Casimir inequalities for a spin-½ Heisenberg strip with three sites, one triangle and one square per cell

Each cell n ∈ ℤ has spins aₙ, bₙ and cₙ of length ½ (ħ = 1), and

H = Σₙ [aₙ·bₙ + aₙ·cₙ + aₙ·aₙ₊₁ + bₙ·aₙ₊₁ + cₙ·bₙ₊₁].

Bound the ground-state energy per cell, e, in exact rationals by adding angular momenta.

Bounds and percentage ranges are rounded outwards (lower ends down, upper ends up). The gap and percentages come from the printed bounds.

Averaged over n, let x = ⟨aₙ·bₙ⟩, y = ⟨aₙ·cₙ⟩, z = ⟨aₙ·aₙ₊₁⟩, u = ⟨bₙ·aₙ₊₁⟩ and v = ⟨cₙ·bₙ₊₁⟩, so that e = x + y + z + u + v. A block here is two groups of spins, with one coupling inside each and one between them. The pairs in a group of total length A add up to [A(A + 1) − Σs(s + 1)]/2, and groups of lengths A ≥ B have a scalar product in [−B(A + 1), AB]. A block's lowest level is a linear inequality on the means, and a linear program combines these.

Single bonds give x ≥ −3/4, y ≥ −3/4, z ≥ −3/4, u ≥ −3/4 and v ≥ −3/4, so e ≥ −3/4 − 3/4 − 3/4 − 3/4 − 3/4 = −15/4 = −3.75.

Blocks of three spins:
- (a₁ + b₁ + a₂)² ≥ 3/4 (spin ½ or more) puts its three pairs' sum at or above (3/4 − 3×3/4)/2, so x + z + u ≥ −3/4 (the last optimum had −9/4).
- c₁·(a₁ + b₂) ≥ −½×(1 + 1), so y + v ≥ −1 (was −3/2).
Then e = (x + z + u) + (y + v) ≥ −3/4 − 1 = −7/4 = −1.75. An optimal point is x = −1/2, y = −1/2, z = 1/4, u = −1/2, v = −1/2. Such blocks of four, five or six gain nothing in x, y, z, u and v alone.

All two-group blocks of up to six among seven consecutive spins (ordered a₁, b₁, c₁, a₂, …), with 18 unknowns, give e ≥ −1.6862 from 15 inequalities, a separate certificate that is not printed.

From above, take products of blocks in which two groups at full length are coupled to their least total spin. The projection theorem gives the moments, and a bond between blocks has their product. Periods of 1, 2 and 3 cells were searched.
- Single spins, repeated every two cells: point a₁, b₂, c₂ up and b₁, c₁, a₂ down. Then x = −1/4, y = −1/4, z = −1/4, u = 1/4 and v = −1/4, so e ≤ −3/4 = −0.75.
- Pairs, repeated every two cells: couple a₁ with b₁ to a singlet, so that ⟨a₁·b₁⟩ = −3/4; likewise c₁ with b₂; likewise a₂ with c₂. Then x = (−3/4 + 0)/2 = −3/8, y = (0 − 3/4)/2 = −3/8, z = 0, u = 0 and v = (−3/4 + 0)/2 = −3/8, so e ≤ −9/8 = −1.125.
- Up to five spins, repeated every two cells: couple a₁ + b₂ (spin 1) with c₁ + a₂ (spin 1) to a singlet, so that, for example, ⟨a₁·c₁⟩ = −1/2; couple c₂ with b₃ to a singlet, so that ⟨c₂·b₃⟩ = −3/4. Then x = (0 − 1/2)/2 = −1/4, y = (−1/2 + 0)/2 = −1/4, z = (−1/2 + 0)/2 = −1/4, u = 0 and v = (−1/2 − 3/4)/2 = −5/8, so e ≤ −11/8 = −1.375.

Numerically, locally translation-invariant density matrices on 11 spins certify e ≥ −1.491 (1 s for the best cluster tried), and a matrix-product state of bond dimension 32 certifies e ≤ −1.480 (1 s). The gap between the rational bounds −1.6862 (from all two-group blocks) and −11/8 is 0.311, about 21% of |e| ≈ 1.480. By the numerical bounds, the rational lower bound's own error is 62 to 67% of that gap.

The matrix-product state has x = −0.247, y = −0.356, z = −0.241, u = −0.067 and v = −0.569 (uncertified). Its excess over −7/4 is the sum of each inequality's slack times its multiplier:

inequality | slack | multiplier | product
x + z + u ≥ −3/4 | 0.195 | 1 | 0.195
y + v ≥ −1 | 0.075 | 1 | 0.075

These products, from the rounded means, add up to 0.270.

With coupling J on the v bonds, e = x + y + z + u + Jv. Leaving out the uncoupled pairs, the inequalities above give:

J | optimal x, y, z, u, v | e ≥
0 to 1 | −1/4, −3/4, −1/4, −1/4, −1/4 | −3/2 − (1/4)J
1 to 4 | −1/4, −1/4, −1/4, −1/4, −3/4 | −1 − (3/4)J